Two-electron density-matrix bounds for AgH₂, (7e, 5o)

The model geometry is C2v, with these bond lengths in Å: each Ag–H 1.66. Angle: H1–Ag–H2 120°. H is the Coulomb Hamiltonian of 7 electrons in the 5 natural orbitals of a ²B₂ CASSCF/def2-SVP (core potential on Ag) solution, with 7 inner orbitals (3 a₁, 1 a₂, 2 b₁, 1 b₂) kept full. This finite model is defined by its integrals in double precision, and its lower bounds say nothing about the continuum.

Orbitals (C2v labels; main atomic weights):
1 (a₁): Ag 4d
2 (b₂): σ(Ag–H); Ag 4d 87%, H 1s 13%
3 (a₁): σ(Ag–H); H 1s 72%, Ag 5s 25%
4 (b₂): σ*(Ag–H); H 1s 84%, Ag 4d 13%
5 (a₁): σ*(Ag–H); Ag 5s 62%, H 1s 26%, non-valence 10%

The determinant Φ with occupations |22210⟩ and unpaired spins up lies at −147.1124 hartree. E is H's lowest doublet eigenvalue, in millihartree (mEh) from there, and −E will be called the correlation energy. How closely does each positivity condition bound E, and what does it forbid?

Energy bounds are rounded outwards (lower ones down, upper ones up). The gaps and percentages that follow come from the printed numbers, and are rounded up where marked ≤ and down where marked ≥.

⟨H⟩ is linear in the one- and two-electron density matrices (the moments), so its minimum under conditions that every state obeys is a lower bound, here certified in interval arithmetic. The minimizing moments are called the optimum. With annihilators a, occupations n = a†a and their total N, ⟨B†B⟩ ≥ 0 for any linear combination B of monomials aa (D), a†a† (Q) or a†a (G). For aaa (T1) or a†aa (T2), the three-electron terms cancel in ⟨B†B + BB†⟩ ≥ 0. With S_z = S = 1/2, the sum rules are ⟨X(N↑ − 4)⟩ = ⟨X(N↓ − 3)⟩ = ⟨XS₊⟩ = 0 for X = 1 or a†a. They fix 6 ↑↑, 12 ↑↓ and 3 ↓↓ electron pairs, and 0, 2 and 1 hole pairs. The 249 distinct moments fill blocks of these sizes.
operators | A₁ | B₂
D, Q, ΔS_z = 0 | 13 | 12
D, Q, ΔS_z = ±1 | 4 | 6
G, ΔS_z = 0 | 26 | 24
G, ΔS_z = ±1 | 13 | 12
T1, ΔS_z = ±1/2 | 24 | 26
T1, ΔS_z = ±3/2 | 4 | 6
T2, ΔS_z = ±1/2 | 87 | 88
T2, ΔS_z = ±3/2 | 24 | 26

H couples Φ by V = 106 mEh to a function with occupations |22111⟩ that lies Δ = 622 above it, so those two alone reach about Δ/2 − √(V² + Δ²/4) = −18. Full CI (20 ²B₂ functions) gives a state Ψ with the leading weights |22210⟩ 0.960, |22111⟩ 0.027, |22012⟩ 0.0058, |21121⟩ 0.0043, |21202⟩ 0.0012, |11221⟩ 0.0011 and occupations 1.998, 1.992, 1.957, 1.004, 0.048. Ψ proves E ≤ −29.8396 and is numerically exact, so a lower bound's gap to that is its own slack. Among cheaper upper bounds, CISD (16 functions) gives −29.57, with excitations counted by orbital occupations.

In the ladder, Pauli caps each spin orbital at one electron. An eigenvalue is the least value of a condition's mean square over B with coefficients of norm 1, and the last column has those below −10⁻⁵ of the next two conditions, at each optimum.
conditions | E ≥ | gap | gap over −E | seconds | eigenvalues
D | −1776 | 1746.1604 | 5852% | 0.02 | Q −1.9, G −7.3
D+Pauli | −1550 | 1520.1604 | 5094% | 0.02 | Q −1.0, G −4.7
DQ | −33.84 | 4.0004 | 13% | 0.03 | G −0.023, T1 −0.028
DG | −33.09 | 3.2504 | 11% | 0.04 | Q −0.014, T1 −0.014
DQG | −29.8733 | 0.0337 | 0.11% | 0.06 | T1 −0.00033, T2 −0.00053
DQG+T1 | −29.8412 | 0.0016 | 0.0054% | 0.1 | T2 −0.00002
DQG+T2 | −29.8397 | 0.0001 | ≤ 0.00034% | 0.3 | –
DQG+T1+T2 | −29.8397 | 0.0001 | ≤ 0.00034% | 0.4 | –

D alone lets orbital 2 [σ(Ag–H)] hold 2.46 electrons, and Pauli closes 13% of the D gap.

The D+Pauli optimum violates Q, for example on orbitals 2 [σ(Ag–H)] and 4 [σ*(Ag–H)]. For B = a†₂↑a†₄↑, B†B = (1−n₂↑)(1−n₄↑) = 1 − n₂↑ − n₄↑ + n₂↑n₄↑ has the rounded mean 0.000 in Ψ, but −0.997 in that optimum. In all, Q closes 99.7% of the D+Pauli gap. Imposing this inequality alone gains next to nothing. All of Q on these 2 orbitals gives E ≥ −1348, or 13% of the gain from Q.

The DQ optimum violates G, for example on orbitals 2, 3 [σ(Ag–H)] and 4, 5 [σ*(Ag–H)]. Take B₁ = a†₄↓a₃↓, B₂ = a†₄↑a₅↑ and B₃ = a†₂↓a₅↓.
rounded mean of | Ψ | DQ
B₁†B₁ = n₃↓(1−n₄↓) = n₃↓ − n₃↓n₄↓ | 0.966 | 0.958
B₂†B₂ = (1−n₄↑)n₅↑ = n₅↑ − n₄↑n₅↑ | 0.019 | 0.017
B₃†B₃ = (1−n₂↓)n₅↓ = n₅↓ − n₂↓n₅↓ | 0.002 | 0.009
B₁†B₂ = a†₃↓a₄↓a†₄↑a₅↑ = a†₃↓a†₄↑a₅↑a₄↓ | 0.131 | 0.128
B₁†B₃ = a†₃↓a₄↓a†₂↓a₅↓ = −a†₂↓a†₃↓a₅↓a₄↓ | 0.002 | 0.070
B₂†B₃ = a†₅↑a₄↑a†₂↓a₅↓ = −a†₂↓a†₅↑a₅↓a₄↑ | 0.000 | −0.003
For B = B₁ − 4B₂ − 3B₃, the last column gives ⟨B†B⟩ = 0.958 + 16×0.017 + 9×0.009 − 8×0.128 − 6×0.070 − 24×0.003 = −0.205, against 0.228 in Ψ. In all, G closes 99.2% of the DQ gap. Imposing this 3×3 block alone gives E ≥ −33.22, or 16% of the gain from G. All of G on these 4 orbitals gives E ≥ −31.008, or 71% of that gain.

The DG optimum violates Q, for example on orbitals 2 [σ(Ag–H)] and 4 [σ*(Ag–H)]. Take B₁ = a†₂↓a†₄↑ and B₂ = a†₂↑a†₂↓.
rounded mean of | Ψ | DG
B₁†B₁ = (1−n₂↓)(1−n₄↑) = 1 − n₂↓ − n₄↑ + n₂↓n₄↑ | 0.0012 | 0.0033
B₂†B₂ = (1−n₂↑)(1−n₂↓) = 1 − n₂↑ − n₂↓ + n₂↑n₂↓ | 0.0003 | −0.0006
B₁†B₂ = (1 − n₂↓)a†₂↑a₄↑ | −0.0006 | −0.0050
The last column's −0.0006 for B₂ is already impossible, and the cross term makes it worse. For B = B₁ + B₂, ⟨B†B⟩ = 0.0033 − 0.0006 − 2×0.0050 = −0.0073, against 0.0003 in Ψ. In all, Q closes 99% of the DG gap. Imposing this 2×2 block alone gives E ≥ −32.95, or 4.4% of the gain from Q. All of Q on these 2 orbitals gives E ≥ −32.82, or 8.4% of that gain.

The DQG optimum violates T1, for example on orbitals 1 [Ag 4d], 2, 3 [σ(Ag–H)] and 4, 5 [σ*(Ag–H)]. Take B₁ = a₂↓a₁↓a₁↑, B₂ = a₃↓a₃↑a₂↓, B₃ = a₅↓a₅↑a₄↓ and B₄ = a₅↓a₅↑a₂↓, with {B₁†, B₃} = {B₂†, B₃} = 0 (braces are anticommutators).
rounded mean of | Ψ | DQG
{B₁†, B₁} = n₁↑n₁↓n₂↓ + (1−n₁↑)(1−n₁↓)(1−n₂↓) = 1 − n₁↑ − n₁↓ − n₂↓ + n₁↑n₁↓ + n₁↑n₂↓ + n₁↓n₂↓ | 0.99458 | 0.99449
{B₂†, B₂} = n₂↓n₃↑n₃↓ + (1−n₂↓)(1−n₃↑)(1−n₃↓) | 0.96026 | 0.96033
{B₃†, B₃} = n₄↓n₅↑n₅↓ + (1−n₄↓)(1−n₅↑)(1−n₅↓) | 0.95987 | 0.96004
{B₄†, B₄} = n₂↓n₅↑n₅↓ + (1−n₂↓)(1−n₅↑)(1−n₅↓) | 0.00629 | 0.00624
{B₁†, B₂} = [n₂↓ + (1−n₂↓)]a†₁↑a†₁↓a₃↓a₃↑ = a†₁↑a†₁↓a₃↓a₃↑ | 0.00151 | 0.00155
{B₁†, B₄} = [n₂↓ + (1−n₂↓)]a†₁↑a†₁↓a₅↓a₅↑ = a†₁↑a†₁↓a₅↓a₅↑ | −0.01864 | −0.01918
{B₂†, B₄} = [n₂↓ + (1−n₂↓)]a†₃↑a†₃↓a₅↓a₅↑ = a†₃↑a†₃↓a₅↓a₅↑ | −0.07441 | −0.07443
{B₃†, B₄} = [n₅↑n₅↓ − (1−n₅↑)(1−n₅↓)]a†₄↓a₂↓ = −(1 − n₅↑ − n₅↓)a†₄↓a₂↓ | −0.01215 | −0.01293
For B = B₁ + 5B₂ + B₃ + 63B₄, the last column gives ⟨B†B + BB†⟩ = 0.99449 + 25×0.96033 + 0.96004 + 3969×0.00624 + 10×0.00155 − 126×0.01918 − 630×0.07443 − 126×0.01293 = −0.19192, against 0.18322 in Ψ. In all, T1 closes 95% of the DQG gap. Imposing this 4×4 block alone gives E ≥ −29.8700, or 10% of the gain from T1.

The DQG optimum violates T2, for example on orbitals 2, 3 [σ(Ag–H)] and 4, 5 [σ*(Ag–H)]. Take B₁ = a†₅↑a₃↓a₂↓, B₂ = a†₃↑a₅↓a₄↓ and B₃ = a†₃↑a₄↓a₃↓, with {B₁†, B₂} = 0.
rounded mean of | Ψ | DQG
{B₁†, B₁} = n₂↓n₃↓(1−n₅↑) + (1−n₂↓)(1−n₃↓)n₅↑ = n₅↑ + n₂↓n₃↓ − n₂↓n₅↑ − n₃↓n₅↑ | 0.95985 | 0.95999
{B₂†, B₂} = (1−n₃↑)n₄↓n₅↓ + n₃↑(1−n₄↓)(1−n₅↓) | 0.95984 | 0.95992
{B₃†, B₃} = (1−n₃↑)n₃↓n₄↓ + n₃↑(1−n₃↓)(1−n₄↓) | 0.00647 | 0.00635
{B₁†, B₃} = [n₃↓ + (1−n₃↓)]a†₂↓a†₃↑a₅↑a₄↓ = a†₂↓a†₃↑a₅↑a₄↓ | 0.04533 | 0.04548
{B₂†, B₃} = −[(1−n₃↑)n₄↓ − n₃↑(1−n₄↓)]a†₅↓a₃↓ = (n₃↑ − n₄↓)a†₅↓a₃↓ | 0.06440 | 0.06431
For B = 2B₁ + 3B₂ − 41B₃, the last column gives ⟨B†B + BB†⟩ = 4×0.95999 + 9×0.95992 + 1681×0.00635 − 164×0.04548 − 246×0.06431 = −0.12539, against 0.07751 in Ψ. In all, T2 closes 99.7% of the DQG gap. Imposing this 3×3 block alone gives E ≥ −29.8661, or 21% of the gain from T2. All of T2 on these 4 orbitals gives E ≥ −29.8484, or 74% of that gain.

The optima's moments, here and above, are uncertified. In this selection, n with no arrow counts both spins, and S is an orbital's spin.
rounded mean of | Ψ | DQG+T1+T2 | DQG+T1 | DQG | DQ
n₁ | 1.998 | 1.998 | 1.998 | 1.998 | 1.994
n₂ | 1.992 | 1.992 | 1.992 | 1.992 | 1.986
n₃ | 1.957 | 1.957 | 1.957 | 1.957 | 1.952
n₄ | 1.004 | 1.004 | 1.004 | 1.005 | 1.019
n₅ | 0.048 | 0.048 | 0.048 | 0.048 | 0.049
a†₅↑a†₅↓a₃↓a₃↑ | −0.074 | −0.074 | −0.074 | −0.074 | −0.081
a†₅↑a†₅↓a₁↓a₁↑ | −0.019 | −0.019 | −0.019 | −0.019 | −0.041
a†₅↑a†₅↓a₂↓a₂↑ | −0.018 | −0.018 | −0.018 | −0.017 | −0.028
S₃·S₄ | −0.014 | −0.014 | −0.014 | −0.014 | −0.013
S₄·S₅ | −0.013 | −0.013 | −0.013 | −0.013 | −0.011

So −29.8397 ≤ E ≤ −29.8396. CISD provably holds at least 29.57/29.8733 ≥ 98.9% of the correlation energy by DQG, and 29.57/29.8397 ≥ 99.0% by DQG+T1+T2.